Completing the square for He₃H⁶⁺ as a piece of the simple cubic lattice

Nuclei 1–4, of charges 2, 2, 1, 2, are fixed at (0,1,0), (1,0,0), (1,1,0) and (1,1,1), in units of 0.8. An electron in ℝ³, at distances r₁, …, r₄ from them, has H = −½Δ − 2/r₁ − 2/r₂ − 1/r₃ − 2/r₄ in atomic units. We bound its ground energy E from below by an inequality that holds point by point.

Bounds are rounded outwards (lower ones down, upper ones up). Gaps, and the percentages of them closed, come from the printed numbers.

For any real vector field F, ‖∇ψ + Fψ‖² ≥ 0 shows that E is at least the infimum of W = V + ½div F − ½|F|², V being H's potential. With unit vectors uᵢ pointing away from the nuclei, div uᵢ = 2/rᵢ. So F = 2u₁ + 2u₂ + u₃ + 2u₄ cancels V exactly, but reaches |F| = 7 far away and proves only E ≥ −24.5.

The point group C₃v makes the sites within {1,2,4} equivalent. The distances are
site | to 1 | to 2 | to 3 | to 4
1 | 0 | 1.13 | 0.8 | 1.13
3 | 0.8 | 0.8 | 0 | 0.8

Keep those cusps but let F = Σ fᵢuᵢ weaken with tᵢ = rᵢ/(rᵢ + 0.8). Then V + ½div F = Σ [(fᵢ − Zᵢ)/rᵢ + ½uᵢ·∇fᵢ], Zᵢ being the charges. Tuning the coefficients, and then searching among round ones nearby, gives
f₁ = 2 − 2.8t₁ − 3.1t₁² + 1.6t₁(t₂+t₄) + 1.7t₁t₃,
f₃ = 1 − 1.9t₃ − 2.9t₃² + 1.6t₃(t₁+t₂+t₄),
and the others by symmetry. Far away every t is 1, so Σ fᵢ = 3×1 + 1 = 4 and W = −8. At some nearer points, in floating point, with W from the two rounded columns before it:
point | all tᵢ | all fᵢ | V + ½div F | ½F² | W
centroid | 0.45 0.45 0.30 0.45 | 0.98 0.98 0.82 0.98 | −8.150 | 0.046 | −8.196
midway 1–3 | 0.33 0.53 0.33 0.53 | 1.47 0.68 0.79 0.68 | −7.361 | 0.378 | −7.739
midway 1–2 | 0.41 0.41 0.41 0.55 | 1.24 1.24 0.63 0.64 | −7.173 | 0.632 | −7.805
0.8 beyond 1, seen from the centroid | 0.50 0.70 0.66 0.70 | 1.51 0.65 0.48 0.65 | −2.443 | 5.180 | −7.623
0.8 beyond 3, seen from the centroid | 0.64 0.64 0.50 0.64 | 0.79 0.79 0.86 0.79 | −2.968 | 4.423 | −7.391
At a nucleus W stays finite, but can depend on the direction of approach: −7.34 ± 0.19 at 1 and −7.32 ± 0.16 at 3. The lowest value that a search finds is −8.232, at the distances 0.78, 0.78, 0.88, 0.78 from the nuclei. Points prove nothing between them, so interval arithmetic covers space, up to symmetry, with about 40000 boxes, and proves W ≥ −8.24 in all of them and beyond. Hence E ≥ −8.24.

W is concave in the coefficients, so tuning them is a convex problem. The proved floors below come from unrounded coefficients, tuned with a penalty on their size and a margin far away to spare boxes; the last column is the optimum without those, on sample points and uncertified. If ten million boxes give no proof, the penalty is raised, and the table counts only the last try. Gaps are measured from the top of −7.9065 ≤ E ≤ −7.9027, which 17 Sturmian shells give in 4.0 s.
terms in fᵢ | coefficients | E ≥ | gap/(−E) | boxes | time | optimum
tᵢ | 2 | −13.5 | 71% | 2000 | 0.6 s | −13.4
up to tᵢ² | 4 | −11.3 | 43% | 5000 | 0.4 s | −11.1
up to tᵢ⁴ | 8 | −9.21 | 17% | 40000 | 0.7 s | −9.18
up to tᵢ², tᵢtⱼ | 7 | −8.23 | 4.1% | 40000 | 1.3 s | −8.20
up to tᵢ³, tᵢtⱼ | 9 | −8.15 | 3.1% | 70000 | 1.6 s | −8.13
up to tᵢ⁴, tᵢtⱼ, tᵢ²tⱼ, tᵢtⱼ² | 17 | −8.07 | 2.1% | 1000000 | 7.4 s | −8.06

From the optimum −11.1, two more powers of tᵢ close 60% of the gap, and the products tᵢtⱼ instead close 91%. Leaving out one product and its symmetric partners lowers the optimum −8.20 to −8.98 for t₁t₃ (0.8 apart) and −8.55 for t₁t₂ (1.13 apart).